A moment hierarchy for V₁₉ as a ring of 19 with third-neighbour bonds

All 19 sites are V⁴⁺ (s = 1/2). H = Σ J Sᵢ·Sⱼ over 38 bonds (model values, cm⁻¹):
J = 60 on the path 1–2–…–19, 1–19
J = 40 on 1–4, 1–17, 2–5, 2–18, 3–6, 3–19, 4–7, 5–8, 6–9, 7–10, 8–11, 9–12, 10–13, 11–14, 12–15, 13–16, 14–17, 15–18, 16–19
It has 524,288 states and 38 site symmetries. Enclose its ground-state energy E₀.

Bounds are rounded outwards (lower ones down, upper ones up), and μ is rounded up. Gaps and percentages come from the printed bounds.

Luttinger–Tisza. The matrix J has det(x − J) = (x − 200)(x⁹ + 100x⁸ − 34400x⁷ − 2440000x⁶ + 203040000x⁵ + 5904000000x⁴ − 140288000000x³ − 3658240000000x² + 7808000000000x + 331264000000000)². Its lowest eigenvalue is about −188.72 (2-fold), so J + μ ⪰ 0 for μ = 188.73. Then H + ½Σ μSᵢ² is a sum of squares, and E₀ ≥ −½Σ μ s(s+1) = −½(19×188.73×0.75) ≥ −1344.71. With s² instead, unentangled states have ⟨H⟩ ≥ −448.24.

Or split H into solvable pieces and their symmetry images, and add up the minima. S(A) sums the spins on the sites A:
  10 S₁·S(2,4,17,19) ≥ −10×(1/2)×(2 + 1) = −15 [19 images]
  10 S(1,3)·S(2,4,19) ≥ −10×1×(3/2 + 1) = −25 [19 images]
Pairs in several pieces get their full J: 6×10 = 60 on 1–2; 4×10 = 40 on 1–4 (and pairs equivalent by symmetry). So E₀ ≥ −19×15 − 19×25 = −760. Luttinger–Tisza's optimum would make 10 S(1,3)·S(2,4,19) ≈ −43, below its minimum.

Singlets on 1–19, 2–3, 5–6, 7–8, 9–10, 11–12, 13–14, 15–16, 17–18 give E₀ ≤ −9×45 = −405.

Matrix-product states of spin 1/2 keeping 10, 30, 100 and 250 multiplets (3 s) certify E₀ ≤ −651.74, −653.89, −653.93 and −653.93. From below, minimize ⟨H⟩ over moments that obey ⟨O†O⟩ ≥ 0 for O in a growing span of operators, and two commutator conditions that any ground state meets. Quadratics are Sᵢ·Sⱼ, Sᵢ×Sⱼ and the symmetric traceless tensors SᵢᵃSⱼᵇ. Gaps are relative to the best trial energy, −653.93:
  the identity and the 19 spins, which is Luttinger–Tisza with the best μ (9 moments, <0.1 s): E₀ ≥ −1344.64, gap 106%
  + quadratics on the 38 bonds (75 moments, 0.1 s): E₀ ≥ −693.25, gap 6.0%
  + quadratics on 95 pairs within distance 2 (282 moments, 0.4 s): E₀ ≥ −688.75, gap 5.3%
  + quadratics on all 171 pairs (369 moments, 1 s): E₀ ≥ −680.16, gap 4.0%
  + ⟨[H, Sᵢ·Sⱼ×Sₖ]⟩ = 0 (369 moments, 0.5 s): E₀ ≥ −679.50, gap 3.9%
  + ⟨[O†, [H, O]]⟩ ≥ 0 (369 moments, 2 s): E₀ ≥ −676.67, gap 3.5%
  + Sᵢ(Sⱼ·Sₖ) and Sᵢ·Sⱼ×Sₖ on connected sites (1962 moments, 15 s): E₀ ≥ −666.49, gap 1.9%
So −35.079 ≤ E₀/19 ≤ −34.417. Entanglement gains at least −448.24 + 653.93 = 205.69 cm⁻¹, and the enclosure's width, 12.56, is 6.1% of that.

The quadratics gain 664.48 in reaching −680.16. That bound falls to −687.66 (1% of the gain lost) without Sᵢ·Sⱼ, falls to −684.60 (under 1% of the gain lost) without Sᵢ×Sⱼ and falls to −680.63 (under 1% of the gain lost) without the tensors.

Uncertified mean ⟨Sᵢ·Sⱼ⟩ in the last relaxation (trial state in brackets), for 152 of the 171 pairs:
  distance 1: −0.406 (−0.400) on 19 pairs like 1–2, −0.268 (−0.261) on 19 pairs like 1–4
  distance 2: 0.223 (0.223) on 19 pairs like 1–3, 0.162 (0.161) on 19 pairs like 1–5, 0.098 (0.095) on 19 pairs like 1–7
  distance 3: −0.133 (−0.128) on 19 pairs like 1–6, −0.074 (−0.069) on 19 pairs like 1–8
  distance 4: 0.039 (0.038) on 19 pairs like 1–9
The pieces' gap of 16% arises as the trial state's unrounded correlations give 10 S₁·S(2,4,17,19) ≈ −13.2 against −15 and 10 S(1,3)·S(2,4,19) ≈ −21.2 against −25.

With ⟨H⟩ at most the trial energy, quadratics and commutators certify that in any ground state ⟨Sᵢ·Sⱼ⟩, averaged over the 19 pairs like 1–4, is in [−0.308, −0.22], out of [−0.75, 0.25]. Likewise S(S+1) ≤ 2.2, so the total spin is 1/2.